The size of the ground state of a rounded exponential well, from energies alone

In the continuum in three dimensions, H = −∇² + V(r) (ħ = 1, mass ½), with V(r) = −(1 + r)e^(−r). Without its wavefunction, bound the ground state's kinetic energy ⟨T⟩, ⟨r²⟩, ⟨1/r⟩, the probability P of r < 6, and the polarizability α, defined by the second-order shift −½αF² under a potential Fz. Each gap is relative to the middle of its interval.

Bounds are rounded outwards (lower ones down, upper ones up), and the least transition energy Δ is rounded down. Gaps and other percentages come from the printed numbers.

Validated node counts give −0.0785683 < E < −0.0785682 for the ground state, and find no p level below the threshold 0. So every dipole transition costs at least Δ = 0.0785682. The Thomas–Reiche–Kuhn sum Σ(Eₙ − E)|⟨n|z|0⟩|² = 1 then gives ⟨r²⟩ ≤ 3/Δ ≤ 38.184 and ⟨T⟩ ≥ 3Δ/4 ≥ 0.058926 (Bertlmann–Martin).

For any f, the ground-state energy E(δ) of H + δf is concave in δ, with slope ⟨f⟩ at 0. So ⟨f⟩ lies between (E(δ) − E)/δ and (E − E(−δ))/δ, which need only lower bounds on E(±δ) and the upper bound on E. A numerical wavefunction was used to choose the size of δ, but any δ gives valid bounds.

For f = T, which changes the mass:
δ | E(δ) above | lower | E(−δ) above | upper | gap
0.05 | −0.070170 | 0.167 | −0.087710 | 0.183 | 9.1%
0.01 | −0.0768311 | 0.1737 | −0.0803352 | 0.1767 | 1.7%
0.002 | −0.0782185 | 0.17485 | −0.0789193 | 0.17555 | 0.40%

For f = r², H − δf is unbounded below, which gives no upper bound:
δ | E(δ) above | lower
0.0005 | −0.071013 | 15.1
0.0001 | −0.0769603 | 16.07
0.00002 | −0.0782412 | 16.350

For f = 1/r:
δ | E(δ) above | lower | E(−δ) above | upper | gap
0.02 | −0.0703777 | 0.4095 | −0.0869205 | 0.4177 | 2.0%
0.004 | −0.0769171 | 0.4127 | −0.0802259 | 0.4145 | 0.44%
0.0008 | −0.0782376 | 0.41325 | −0.0788993 | 0.41388 | 0.15%

For P, f is 1 inside r = 6 and 0 outside:
δ | E(δ) above | lower | E(−δ) above | upper | gap
0.01 | −0.0697142 | 0.8854 | −0.0875181 | 0.8950 | 1.1%
0.002 | −0.0767893 | 0.8894 | −0.0803511 | 0.8915 | 0.24%
0.0004 | −0.0782122 | 0.8900 | −0.0789246 | 0.8910 | 0.11%

From ⟨T⟩ ≤ 0.17555, Heisenberg's inequality gives ⟨r²⟩ ≥ 2.25/⟨T⟩ ≥ 12.816, and its Coulomb version gives ⟨1/r⟩ ≤ √⟨T⟩ ≤ 0.41899. The first is exact for a Gaussian and the second for an exponential. At the uncertified true values, ⟨T⟩ ≈ 0.17519, ⟨r²⟩ ≈ 16.436 and ⟨1/r⟩ ≈ 0.41360, these two inequalities miss by 22% and 1.2%, while the sum rule misses ⟨r²⟩ by 132% and ⟨T⟩ by 66%.

Altogether 16.35 ≤ ⟨r²⟩ ≤ 38.184. Since α = 2Σ|⟨n|z|0⟩|²/(Eₙ − E), Cauchy–Schwarz with the sum rule gives α ≥ ⟨r²⟩²/4.5 ≥ 59 (Kirkwood), and replacing each denominator by Δ gives α ≤ 2⟨r²⟩/(3Δ) ≤ 324.

The same steps for other parameters, each with its own small δ:
- V = −4(1 + r)e^(−r) has Δ = 1.0455 and 0.7841 ≤ ⟨T⟩ ≤ 0.8472, so 2.655 ≤ ⟨r²⟩ ≤ 2.87, which miss the uncertified 2.7643 by 4.0% and 3.8%. Concavity gives ⟨r²⟩ ≥ 2.754, so 1.68 ≤ α ≤ 1.84.
- V = −15(1 + r)e^(−r) has Δ = 3.0148 and 2.261 ≤ ⟨T⟩ ≤ 2.311, so 0.9736 ≤ ⟨r²⟩ ≤ 0.9951, which miss the uncertified 0.98685 by 1.3% and 0.84%. Concavity gives ⟨r²⟩ ≥ 0.9855, so 0.215 ≤ α ≤ 0.221.
- V = −60(1 + r)e^(−r) has Δ = 7.469 and 5.601 ≤ ⟨T⟩ ≤ 5.65, so 0.3982 ≤ ⟨r²⟩ ≤ 0.4017, which miss the uncertified 0.40058 by 0.59% and 0.28%. Concavity gives ⟨r²⟩ ≥ 0.3998, so 0.0355 ≤ α ≤ 0.0359.